Casimir bounds for a Heisenberg magnet on an infinite decorated chain of three sites per cell

Site i has spin sᵢ and spin vector Sᵢ (ħ = 1). H is the sum of h over all shifts of the site numbers by multiples of 3. Enclose the ground-state energy per cell, e₀, for
  (a) h = 3S₁·S₂ + S₁·S₃ + 2S₂·S₃ + S₂·S₄ + 2S₂·S₅, with all spins 1/2
  (b) h = S₁·S₂ + S₁·S₃ + 3S₂·S₃ + 3S₂·S₄ + S₂·S₅, with all spins 1/2
  (c) h = S₁·S₂ + S₁·S₃ + 2S₂·S₃ + S₂·S₄ + S₂·S₅, with all spins 3/2

Bounds are rounded outwards (lower ones down, upper ones up). Percentages come from the rounded numbers as printed.

(a) Giving each term its own lowest eigenvalue, e₀ ≥ −27/4. Larger blocks can do better, and the addition of angular momenta solves some of them. Translates of a term count as the same term.

If the spins of two groups of sites add up to p ≥ q, the scalar product of their spin vectors is at least −q(p + 1). Allowing stars (a site with some of its neighbours), write h as the sum of the left sides in
  S₁·(S₂ + S₃) ≥ −(1/2)·2 = −1
  S₂·(S₁ + S₃) ≥ −1
  S₅·(S₂ + S₄ + S₆ + S₇ + S₈) ≥ −(1/2)·(7/2) = −7/4
The shared terms add up: 1 + 1 + 1 = 3 for S₁·S₂; 1 + 1 = 2 for S₂·S₃; 1·2 = 2 for S₂·S₅. So e₀ ≥ −15/4 = −3.75.

Over all pairs of a group with total spin S, Σ Sᵢ·Sⱼ = [S(S+1) − Σ sᵢ(sᵢ+1)]/2. Allowing fully connected groups, write h as the sum of the left sides in
  (1/2)S₂·(S₁ + S₃) ≥ −(1/2)·(1/2)·2 = −1/2
  (1/2)S₅·(S₂ + S₄ + S₆ + S₈) ≥ −(1/2)·(1/2)·3 = −3/4
  S₁·S₂ + S₁·S₃ + S₂·S₃ ≥ (3/4 − 3·(3/4))/2 = −3/4
  S₂·S₄ + S₂·S₅ + S₄·S₅ ≥ −3/4
Here 1/2 + 1/2 + 1 + 1 = 3 for S₁·S₂; 1/2 + 1/2 + 1 = 2 for S₂·S₃; (1/2)·2 + 1 = 2 for S₂·S₅. So e₀ ≥ −11/4 = −2.75. Allowing bipartite blocks (two groups with every bond between them) gains nothing.

For an upper bound, take the state, repeated every three sites, with
  the singlet S₁·S₂ = −3/4
  S₃ᶻ = 1/2
A bond between separate factors of the state gives ⟨Sᵢᶻ⟩⟨Sⱼᶻ⟩. This gives ⟨h⟩ = 3·(−3/4) = −9/4 = −2.25.

Hence −2.75 ≤ e₀ ≤ −2.25, a gap of 22% of the trial energy's depth below the spectrum's mean (at 0). A ring of 12 sites gives −2.437 (uncertified).

(b) Term by term, e₀ ≥ −27/4.

Allowing stars, write h as the sum of the left sides in
  (1/2)S₄·(S₂ + S₅ + S₆) ≥ −(1/2)·(1/2)·(5/2) = −5/8
  2S₂·(S₃ + S₄) ≥ −2·(1/2)·2 = −2
  (1/2)S₅·(S₂ + S₄ + S₆ + S₇ + S₈) ≥ −(1/2)·(1/2)·(7/2) = −7/8
  (1/2)S₃·(S₁ + S₂) ≥ −1/2
Here 1/2 + 2 + 1/2 = 3 for S₂·S₄; 1/2 + 1/2 = 1 for S₁·S₂, S₁·S₃; 2 + 1/2 + 1/2 = 3 for S₂·S₃; (1/2)·2 = 1 for S₂·S₅. So e₀ ≥ −4.

Allowing fully connected groups, write h as the sum of the left sides in
  (1/3)S₄·(S₂ + S₆) ≥ −(1/3)·(1/2)·2 = −1/3
  2S₂·(S₃ + S₄) ≥ −2
  (1/3)S₅·(S₂ + S₆ + S₇ + S₈) ≥ −(1/3)·(1/2)·3 = −1/2
  (2/3)[S₁·S₂ + S₁·S₃ + S₂·S₃] ≥ (2/3)(3/4 − 3·(3/4))/2 = −1/2
  (1/3)[S₂·S₄ + S₂·S₅ + S₄·S₅] ≥ (1/3)(3/4 − 3·(3/4))/2 = −1/4
Here 1/3 + 2 + 1/3 + 1/3 = 3 for S₂·S₄; 1/3 + 2/3 = 1 for S₁·S₃; 2 + 1/3 + 2/3 = 3 for S₂·S₃; (1/3)·2 + 1/3 = 1 for S₂·S₅; 2/3 + 1/3 = 1 for S₁·S₂. So e₀ ≥ −43/12 ≥ −3.5834. Allowing bipartite blocks gains nothing.

For an upper bound, take the state, repeated every six sites, with
  S₂ and S₃ + S₄ (spin 1) coupled to spin 1/2 up, with scalar product −1 and ⟨S₂ᶻ⟩ = −1/6, ⟨S₃ᶻ⟩ = ⟨S₄ᶻ⟩ = 1/3
  S₆ + S₇ (spin 1) and S₅ coupled to spin 1/2 down, with scalar product −1 and ⟨S₅ᶻ⟩ = 1/6, ⟨S₆ᶻ⟩ = ⟨S₇ᶻ⟩ = −1/3
In a group of sites at its largest spin p, Sᵢ acts as sᵢ/p times the group's spin, and an inner bond gives sᵢsⱼ. The moments follow from a rule: if spins p and q are coupled to total spin S with Sᶻ = S, the first has the mean z component [S(S+1) + p(p+1) − q(q+1)]/(2S + 2). Two cells give e₀ ≤ [(−1/3)·(−1/6) + (−1/3)·(1/3) + 3·(−1/2) + 3·(−1/2) + (−1/6)·(1/6) + (1/3)·(1/6) + (1/3)·(−1/3) + 3·(−1/2) + 3·(−1/2) + (1/6)·(−1/6)]/2 = −37/12 ≤ −3.0833.

Hence −3.5834 ≤ e₀ ≤ −3.0833, a gap of 16% of the trial energy's depth below the spectrum's mean (at 0). A ring of 12 sites gives −3.221.

(c) Term by term, e₀ ≥ −45/2.

Allowing stars, write h as the sum of the left sides in
  (1/2)S₂·(S₁ + S₃ + S₄) ≥ −(1/2)·(3/2)·(11/2) = −33/8
  (1/2)S₅·(S₂ + S₄ + S₆ + S₇ + S₈) ≥ −(1/2)·(3/2)·(17/2) = −51/8
  S₃·(S₁ + S₂) ≥ −(3/2)·4 = −6
Here 1/2 + 1/2 = 1 for S₁·S₂, S₂·S₄; 1/2 + 1/2 + 1 = 2 for S₂·S₃; (1/2)·2 = 1 for S₂·S₅. So e₀ ≥ −33/2 = −16.5.

Allowing fully connected groups, write h as the sum of the left sides in
  (1/2)S₂·(S₃ + S₄) ≥ −(1/2)·(3/2)·4 = −3
  (1/2)S₅·(S₂ + S₆ + S₇ + S₈) ≥ −(1/2)·(3/2)·7 = −21/4
  S₁·S₂ + S₁·S₃ + S₂·S₃ ≥ (3/4 − 3·(15/4))/2 = −21/4
Here 1/2 + 1/2 + 1 = 2 for S₂·S₃; 1/2 + 1/2 = 1 for S₂·S₄; (1/2)·2 = 1 for S₂·S₅. So e₀ ≥ −27/2 = −13.5. Allowing bipartite blocks gains nothing.

For an upper bound, take the state, repeated every six sites, with
  S₃ + S₄ (spin 3) and S₂ coupled to spin 3/2 down, with scalar product −6 and ⟨S₂ᶻ⟩ = 9/10, ⟨S₃ᶻ⟩ = ⟨S₄ᶻ⟩ = −6/5
  S₆ + S₇ (spin 3) and S₅ coupled to spin 3/2 up, with scalar product −6 and ⟨S₅ᶻ⟩ = −9/10, ⟨S₆ᶻ⟩ = ⟨S₇ᶻ⟩ = 6/5
Two cells give e₀ ≤ [(6/5)·(9/10) + (6/5)·(−6/5) + 2·(−3) − 3 + (9/10)·(−9/10) + (−6/5)·(−9/10) + (−6/5)·(6/5) + 2·(−3) − 3 + (−9/10)·(9/10)]/2 = −10.17.

Hence −13.5 ≤ e₀ ≤ −10.17, a gap of 33% of the trial energy's depth below the spectrum's mean (at 0).